Ground-state bootstrap of two coupled Kerr oscillators and one linear mode with one- and two-photon driving

Bosonic modes a, b and c have, with no cut-off on the number of quanta,
  H = a†²a² − 3a†a − 2(a† + a) + 0.5b†²b² − 2b†b − 0.25(b†² + b²) + 4c†c + 0.5a†b†ab − 0.25(a†c† + ac).
Bound its lowest eigenvalue E₀ on both sides.

Bounds, including derived ones, are rounded outwards (lower ones down, upper ones up). Widths and growth factors come from the printed numbers.

Means are taken in a ground state, averaged over b → −b and complex conjugation, so they are real. The equations of motion are
  [a, H] = 2a†a² + 0.5b†ab − 3a − 0.25c† − 2
  [b, H] = 0.5a†ab + b†b² − 0.5b† − 2b
  [c, H] = −0.25a† + 4c
Stationarity, ⟨[O, H]⟩ = 0, gives
  O = a: 2⟨a†a²⟩ + 0.5⟨b†ab⟩ − 3⟨a⟩ − 0.25⟨c⟩ − 2 = 0
  O = c: −0.25⟨a⟩ + 4⟨c⟩ = 0
  O = a²: 4⟨a†a³⟩ + ⟨b†a²b⟩ − 4⟨a²⟩ − 0.5⟨c†a⟩ − 4⟨a⟩ = 0
  O = b²: ⟨a†ab²⟩ + 2⟨b†b³⟩ − 3⟨b²⟩ − ⟨b†b⟩ − 0.5 = 0
  O = c²: −0.5⟨c†a⟩ + 8⟨c²⟩ = 0
No operator lowers the ground energy, so ⟨O†[H, O]⟩ ≥ 0:
  O = a: −2⟨a†²a²⟩ − 0.5⟨a†b†ab⟩ + 3⟨a†a⟩ + 0.25⟨ac⟩ + 2⟨a⟩ ≥ 0
  O = a†: 2⟨a†²a²⟩ + 0.5⟨a†b†ab⟩ + ⟨a†a⟩ − 0.25⟨ac⟩ + 0.5⟨b†b⟩ − 2⟨a⟩ − 3 ≥ 0
  O = b: −0.5⟨a†b†ab⟩ − ⟨b†²b²⟩ + 0.5⟨b²⟩ + 2⟨b†b⟩ ≥ 0
  O = b†: 0.5⟨a†b†ab⟩ + ⟨b†²b²⟩ + 0.5⟨a†a⟩ − 0.5⟨b²⟩ − 2 ≥ 0
  O = a†a: 0.25⟨ac⟩ + 2⟨a⟩ ≥ 0
  O = a†b: 1.5⟨a†²b†a²b⟩ − 0.5⟨a†b†²ab²⟩ + 0.5⟨a†ab²⟩ + 2⟨a†b†ab⟩ − 0.25⟨b†abc⟩ − 0.5⟨b†²b²⟩ − 2⟨b†ab⟩ + 0.5⟨b²⟩ − ⟨b†b⟩ ≥ 0

For a short certificate, H equals −10.43 + v†Gv, where the positive pivots of G's Gaussian elimination show that it is a sum of squares:
  v = (b², c, b†b, a†a, c†, a, a†, 1), G = [0.178, 0, 0, 0, 0, 0, 0, −0.25; 0, 3.9891, 0.016, 0.065, 0, −0.023, −0.199, −0.2; 0, 0.016, 0.322, 0.25, −0.016, 0.123, −0.123, −1.161; 0, 0.065, 0.25, 1, −0.065, 0.494, −0.494, −2.57; 0, 0, −0.016, −0.065, 0.0109, −0.051, 0.023, 0.2; 0, −0.023, 0.123, 0.494, −0.051, 0.774, 0, −2.3; 0, −0.199, −0.123, −0.494, 0.023, 0, 0.366, 0.794; −0.25, −0.2, −1.161, −2.57, 0.2, −2.3, 0.794, 10.0531], pivots ≈ 0.18, 4.0, 0.32, 0.81, 0.0067, 0.48, 0.0045, 0.042
So E₀ ≥ −10.43.

By themselves, squares O†O with O above weight 2 add nothing, since their leading terms can't cancel. They count in the rows that impose both ⟨O†O⟩ ≥ 0 and ⟨O†[H, O]⟩ ≥ 0. The weights are 1 for a and b and 2 for c. The table has the least and greatest ⟨H⟩ that the constraints allow, for all O up to a weight, from exactly checked semidefinite duals. The width between them is relative to 1.13, the best upper bound's gain over the best coherent state, whose energy is about −8.837.

constraints | free moments | lower | upper | width | seconds
squares only | 32 | −10.083 | none | — | 0.05
both, weight 2 | 39 | −10.073 | −7.901 | 1.9 | 0.1
both, weight 3 | 137 | −10.020 | −9.823 | 0.17 | 2
both, weight 4 | 345 | −9.9694805 | −9.958 | 0.010 | 48

A trial state with 18 oscillator states a mode gives E₀ ≤ −9.9694728. With constraints left out at weight 3, each bound's distance from the opposite end of the best interval, [−9.9694805, −9.9694728], grows by the factor in brackets:

restriction | lower | upper
O above weight 2 only annihilates | −10.050 (×1.6) | −8.611 (×9.3)
O above weight 2 has at most one creation operator | −10.036 (×1.3) | −9.356 (×4.2)
no O above weight 2 mixes modes | −10.068 (×1.9) | −9.224 (×5.1)
⟨O†[H, O]⟩ ≥ 0 only to weight 2, stationarity kept | −10.029 (×1.2) | −9.454 (×3.5)
⟨O†O⟩ only to weight 2 | −10.057 (×1.7) | −9.700 (×1.8)

With ⟨H⟩ at most the trial state's energy, the constraints bound other means, beside uncertified values.

mean of | certified at weight 3 | an optimum with squares only
a†a | [2.08, 2.20] | 2.12
b†b | [1.40, 1.91] | 1.74
c†c | [0.00839, 0.00878] | 0.0089
a†²a² | [3.05, 3.45] | 3.17
a† + a | [2.701, 2.770] | 2.72
a†² + a² | [2.76, 2.92] | 2.80
a†b†ab | [2.98, 3.91] | 3.61

The best coherent state, rounded to a = 1.4, b = 1.3 and c = 0.1, gives E₀ ≤ −8.809. On the Fock states |1, 1, 0⟩, |1, 3, 0⟩, |2, 1, 0⟩, |2, 3, 0⟩, |3, 1, 0⟩,
  H = [−4.5, −0.25√6, −2√2, 0, 0; −0.25√6, −4.5, 0, −2√2, 0; −2√2, 0, −5, −0.25√6, −2√3; 0, −2√2, −0.25√6, −4, 0; 0, 0, −2√3, 0, −3.5],
and the vector (0.64, 0.24, 1, 0.25, 0.62) gives E₀ ≤ −9.11. The ratio ⟨a†²a²⟩/⟨a†a⟩² is in [0.63, 0.80], so the number distribution is narrower than Poisson's.